A strict-correlation bound on the ground state of two electrons hopping on 6 sites of a diamond lattice

A finite lattice model has two spin-polarized electrons, at most one per site. With coordinates in units of 1/√3, the sites are A (1,1,0), B (3,3,0), C (2,0,1), D (0,2,1), E (2,4,1), F (1,3,2). The Coulomb pair energy 36/r is rounded to w = 36, 22, 19, 16 at squared distances r² = 1, 8/3, 11/3, 16/3. A neutralizing background, −(1/3)Σ_j w_ij, gives the rounded site energies v = A −45, B −39, C −37, D −45, E −43, F −45. With n_i counting the particles on site i, the Hamiltonian is Ĥ = T + Σ v_i n_i + W, where W is the total repulsion and T hops with amplitude −t = −2 along the bonds AC, AD, BE, DF, EF. E₀ is its lowest eigenvalue.

Bounds are rounded outwards (lower ones down, upper ones up). Gaps come from the printed numbers.

The pair energies are
   B  C  D  E  F
A 22 36 36 19 22
B    19 19 36 22
C       22 16 19
D          22 36
E             36

Upper bounds. Without hopping, the best configuration (list of occupied sites) is AE, with repulsion 19 and site energy −88, so E₀ ≤ −69. A trial vector from diagonalizing 15 states gives E₀ ≤ −72.301, with ⟨n⟩ = A 0.79, B 0.06, C 0.08, D 0.13, E 0.68, F 0.26. Gaps are relative to the 3.301 that hopping gains.

Lower bounds. For any potential u, Ĥ = (T + Σ (v_i + u_i) n_i) + (W − Σ u_i n_i). The first part describes free fermions, and is at least the sum of its lowest filled levels, which are rounded down here. The second is classical, and is at least its minimum over the 15 configurations.
1. Take u = 0. The filled levels sum to −48.159 − 46.001 = −94.160. The classical minimum is 16, at CE. So E₀ ≥ −78.160 (gap 177%).
2. Take u = −v, which leaves bare hopping. The filled levels sum to −3.604 − 2.494 = −6.098. The classical minimum is 19 − 88 = −69, at AE. So E₀ ≥ −75.098 (gap 85%).
3. Take the mean field of the trial occupations, Σ_{j≠i} w_ij ⟨n_j⟩, rounded and shifted: u = (0, 24, 20, 28, 3, 21). The filled levels sum to −45.284 − 40.404 = −85.688. The classical minimum is 19 − 52 = −33, at BD. So E₀ ≥ −118.688 (gap 1405%).
4. Maximize over u, which is Kohn–Sham theory with the strictly correlated functional, and round: u = (4, 0, 1, 7, 3, 6). The filled levels sum to −42.965 − 42.177 = −85.142. The classical minimum is 19 − 7 = 12, at AE (tied with AF, BD, CE, CF and DE). So E₀ ≥ −73.142 (gap 25%).

Before u is rounded, mixtures of the free ground states and of the classical minima share one density, A 0.73, B 0.19, C 0.07, D 0.20, E 0.55, F 0.26 (uncertified). The determinant of the filled levels is itself a trial state, with energy at most −71.2. The gap of 0.841 has two sources: the trial vector lies 0.482 above step 4's sum of levels and 0.359 above its classical minimum. Eight of the vector's likeliest configurations are
configuration | repulsion W | Σu | W − Σu above its minimum | probability
AE | 19 | 7 | 0 | 0.526
AF | 22 | 10 | 0 | 0.228
DE | 22 | 10 | 0 | 0.099
CE | 16 | 4 | 0 | 0.051
AB | 22 | 4 | 6 | 0.032
CF | 19 | 7 | 0 | 0.025
BD | 19 | 7 | 0 | 0.021
DF | 36 | 13 | 11 | 0.0075

Changing the hopping, with u optimized anew and each gap relative to that hopping's gain:
t | E₀ ≥, with u = 0 | E₀ ≥, best u | E₀ ≤ | gap
1 | −75.9 | −70.532 | −70.150 | 33%
2 | −78.2 | −73.142 | −72.301 | 25%
8 | −95.2 | −90.93 | −89.10 | 9.1%
20 | −131.3 | −127.40 | −125.19 | 3.9%
80 | −314.0 | −310.27 | −307.82 | 1.0%